Bounds on LiHe₂H⁶⁺ (line, R = 2 bohr) carried over from other molecules

Two electrons move in the continuum around fixed nuclei: Li, He(1), He(2) and H lie on a line in that order, with spacing R, where R = 2. In atomic units Ĥ = h₁ + h₂ + 1/r₁₂, with h = −∇²/2 − 3/r_Li − 2/r_He(1) − 2/r_He(2) − 1/r_H. Energies omit the nuclear repulsion, 2/2 + 4/2 + 6/2 + 2/4 + 6/4 + 3/6 = 8.5. The point group is C∞v, of whose rotations about the z axis only multiples of 45° are used to sort the states. How well do certified results for other charges and sizes bound the energy E of its lowest singlet and triplet, with no new integral?

Bounds are rounded outwards (lower ones down, upper ones up), with L/κ and its weighted sum rounded down and the cost of missing charge up. Percentages come from the printed numbers.

Let another molecule have the certified lower bound L, and fit on some of these centres when enlarged κ times. Scaling gives κT − ΣZ/r + 1/r₁₂ ≥ L/κ with its charges Z, where T is the kinetic energy. From a library of solved molecules of comparable charge and size, a linear program picks some, with weights w that use no more repulsion than Ĥ has (Σw ≤ 1), and leave a share t = 1 − Σwκ ≥ 0 of T. If charges totalling z are missing once w is rounded down, they and tT are bounded like a hydrogenic atom, which costs z²/t for singlets and 5z²/(8t) for triplets. Then E is at least Σ wL/κ less that cost. Each row names a molecule, its charges and the centres that it is put on, and κ is the first two centres' distance here over that in the molecule (rounded up if irrational).

singlets of diatomics | L | κ | Z at Li | Z at He(1) | Z at He(2) | Z at H | L/κ | w
Be₂⁶⁺ (4, 4) on Li, He(1) | −18.805 | 2/2.5 = 0.8 | 4 | 4 | 0 | 0 | −23.507 | 0.5
Be₂⁶⁺ (4, 4) on Li, He(2) | −18.805 | 4/2.5 = 1.6 | 4 | 0 | 4 | 0 | −11.754 | 0.25
Be₂⁶⁺ (4, 4) on He(2), H | −18.805 | 2/2.5 = 0.8 | 0 | 0 | 4 | 4 | −23.507 | 0.25
weighted sum |  | 1 | 3 | 2 | 2 | 1 | −20.5688 | 1

No charge is missing, so E ≥ −20.5688.

singlets of up to three centres | L | κ | Z at Li | Z at He(1) | Z at He(2) | Z at H | L/κ | w
LiHe₂⁵⁺ (3, 2, 2) on Li, He(1), He(2) | −10.387 | 2/2 = 1 | 3 | 2 | 2 | 0 | −10.387 | 0.388
BeHeH⁵⁺ (4, 1, 2) on Li, He(1), He(2) | −15.660 | 2/2 = 1 | 4 | 1 | 2 | 0 | −15.660 | 0.111
BeLi⁵⁺ (4, 3) on Li, He(1) | −16.063 | 2/2.5 = 0.8 | 4 | 3 | 0 | 0 | −20.079 | 0.277
B₂⁸⁺ (5, 5) on He(2), H | −29.508 | 2/2 = 1 | 0 | 0 | 5 | 5 | −29.508 | 0.055
C₂¹⁰⁺ (6, 6) on Li, He(1) | −43.354 | 2/1.5 = 4/3 | 6 | 6 | 0 | 0 | −32.516 | 0.046
C₂¹⁰⁺ (6, 6) on He(2), H | −43.354 | 2/1.5 = 4/3 | 0 | 0 | 6 | 6 | −32.516 | 0.12
weighted sum |  | 7477/7500 | 2.992 | 1.994 | 1.993 | 0.995 | −18.3509 | 0.997

With z = 0.008 + 0.006 + 0.007 + 0.005 and t = 23/7500, E ≥ −18.3509 − 0.2205 = −18.5714.

singlets of up to four centres | L | κ | Z at Li | Z at He(1) | Z at He(2) | Z at H | L/κ | w
BeLiHe⁷⁺ (4, 2, 3) on Li, He(1), He(2) | −18.381 | 2/1.5 = 4/3 | 4 | 2 | 3 | 0 | −13.786 | 0.1875
Be₃¹⁰⁺ (4, 4, 4) on Li, He(1), He(2) | −27.140 | 2/1.25 = 1.6 | 4 | 4 | 4 | 0 | −16.963 | 0.125
He₃H⁵⁺ (2, 2, 1, 2) on Li, He(1), He(2), H | −6.536 | 2/2.5 = 0.8 | 2 | 2 | 1 | 2 | −8.170 | 0.3125
LiHeH₂⁵⁺ (3, 1, 2, 1) on Li, He(1), He(2), H | −9.155 | 2/2.5 = 0.8 | 3 | 1 | 2 | 1 | −11.444 | 0.25
LiHeH₂⁵⁺ (3, 2, 1, 1) on Li, He(1), He(2), H | −9.570 | 2/2.5 = 0.8 | 3 | 2 | 1 | 1 | −11.963 | 0.125
weighted sum |  | 1 | 3 | 2 | 2 | 1 | −11.6148 | 1

No charge is missing, so E ≥ −11.6148. From above, the library's best singlet trial function for this shape, that of HeH₃³⁺ (2, 1, 1, 1) on Li, He(1), He(2), H, with κ = 2/3, has T ≤ 2.771, 1/r₁₂ ≤ 0.855 and Σ1/r ≥ 3.202 at Li, 0.783 at He(1), 0.363 at He(2) and 0.232 at H, so E ≤ 2.771/(2/3)² + (0.855 − 3·3.202 − 2·0.783 − 2·0.363 − 0.232)/(2/3) ≤ −10.677.

triplets of diatomics | L | κ | Z at Li | Z at He(1) | Z at He(2) | Z at H | L/κ | w
BeLi⁵⁺ (4, 3) on Li, He(1) | −14.909 | 2/2.5 = 0.8 | 4 | 3 | 0 | 0 | −18.637 | 0.605
BeLi⁵⁺ (4, 3) on He(2), He(1) | −14.909 | 2/2.5 = 0.8 | 0 | 3 | 4 | 0 | −18.637 | 0.06
BeLi⁵⁺ (4, 3) on He(2), H | −14.909 | 2/2.5 = 0.8 | 0 | 0 | 4 | 3 | −18.637 | 0.025
BLi⁶⁺ (5, 3) on He(2), H | −19.815 | 2/2.5 = 0.8 | 0 | 0 | 5 | 3 | −24.769 | 0.076
B₂⁸⁺ (5, 5) on Li, He(2) | −29.508 | 4/2 = 2 | 5 | 0 | 5 | 0 | −14.754 | 0.115
C₂¹⁰⁺ (6, 6) on He(2), H | −43.352 | 2/1.5 = 4/3 | 0 | 0 | 6 | 6 | −32.514 | 0.115
weighted sum |  | 7471/7500 | 2.995 | 1.995 | 1.985 | 0.993 | −20.1778 | 0.996

With z = 0.005 + 0.005 + 0.015 + 0.007 and t = 29/7500, E ≥ −20.1778 − 0.1656 = −20.3434.

triplets of up to three centres | L | κ | Z at Li | Z at He(1) | Z at He(2) | Z at H | L/κ | w
BeHeH⁵⁺ (4, 1, 2) on Li, He(1), He(2) | −12.305 | 2/2 = 1 | 4 | 1 | 2 | 0 | −12.305 | 1/3
Be₃¹⁰⁺ (4, 4, 4) on Li, He(1), He(2) | −26.610 | 2/1.25 = 1.6 | 4 | 4 | 4 | 0 | −16.632 | 5/36
Be₃¹⁰⁺ (4, 4, 4) on He(1), He(2), H | −26.610 | 2/1.25 = 1.6 | 0 | 4 | 4 | 4 | −16.632 | 1/9
BLi⁶⁺ (5, 3) on Li, He(1) | −19.815 | 2/2.5 = 0.8 | 5 | 3 | 0 | 0 | −24.769 | 2/9
BLi⁶⁺ (5, 3) on H, He(2) | −19.815 | 2/2.5 = 0.8 | 0 | 0 | 3 | 5 | −24.769 | 1/9
weighted sum |  | 1 | 3 | 2 | 2 | 1 | −16.5160 | 11/12

No charge is missing, so E ≥ −16.5160.

triplets of up to four centres | L | κ | Z at Li | Z at He(1) | Z at He(2) | Z at H | L/κ | w
Be₃¹⁰⁺ (4, 4, 4) on Li, He(1), He(2) | −26.610 | 2/1.25 = 1.6 | 4 | 4 | 4 | 0 | −16.632 | 0.25
He₃H⁵⁺ (2, 2, 1, 2) on Li, He(1), He(2), H | −6.503 | 2/2.5 = 0.8 | 2 | 2 | 1 | 2 | −8.129 | 0.25
LiH₃⁴⁺ (3, 1, 1, 1) on Li, He(1), He(2), H | −7.125 | 2/2.5 = 0.8 | 3 | 1 | 1 | 1 | −8.907 | 0.25
LiHeH₂⁵⁺ (3, 1, 2, 1) on Li, He(1), He(2), H | −8.639 | 2/2.5 = 0.8 | 3 | 1 | 2 | 1 | −10.799 | 0.25
weighted sum |  | 1 | 3 | 2 | 2 | 1 | −11.1168 | 1

No charge is missing, so E ≥ −11.1168. From above, the library's best triplet trial function for this shape, that of HeH₃³⁺ (2, 1, 1, 1) on Li, He(1), He(2), H, with κ = 2/3, has T ≤ 2.494, 1/r₁₂ ≤ 0.226 and Σ1/r ≥ 2.223 at Li, 0.970 at He(1), 0.910 at He(2) and 0.394 at H, so E ≤ 2.494/(2/3)² + (0.226 − 3·2.223 − 2·0.970 − 2·0.910 − 0.394)/(2/3) ≤ −10.284.

Solving this system directly shows the losses. In brackets is each bound's distance from the direct upper bound, relative to the ionization energy (the ion's ground energy, from a separate trial function, less this level's upper bound: −6.183 + 10.742 = 4.559 for ¹Σ⁺, −6.183 + 10.475 = 4.292 for ³Σ⁺):

spin | direct enclosure | direct, without electron repulsion | carried lower bounds | carried upper bound
singlet | [−10.742558, −10.742249] | −12.374 (36%) | −20.5688 (216%), −18.5714 (172%), −11.6148 (19%) | −10.677 (1.4%)
triplet | [−10.475958, −10.475583] | −10.948 (11%) | −20.3434 (230%), −16.5160 (141%), −11.1168 (15%) | −10.284 (4.5%)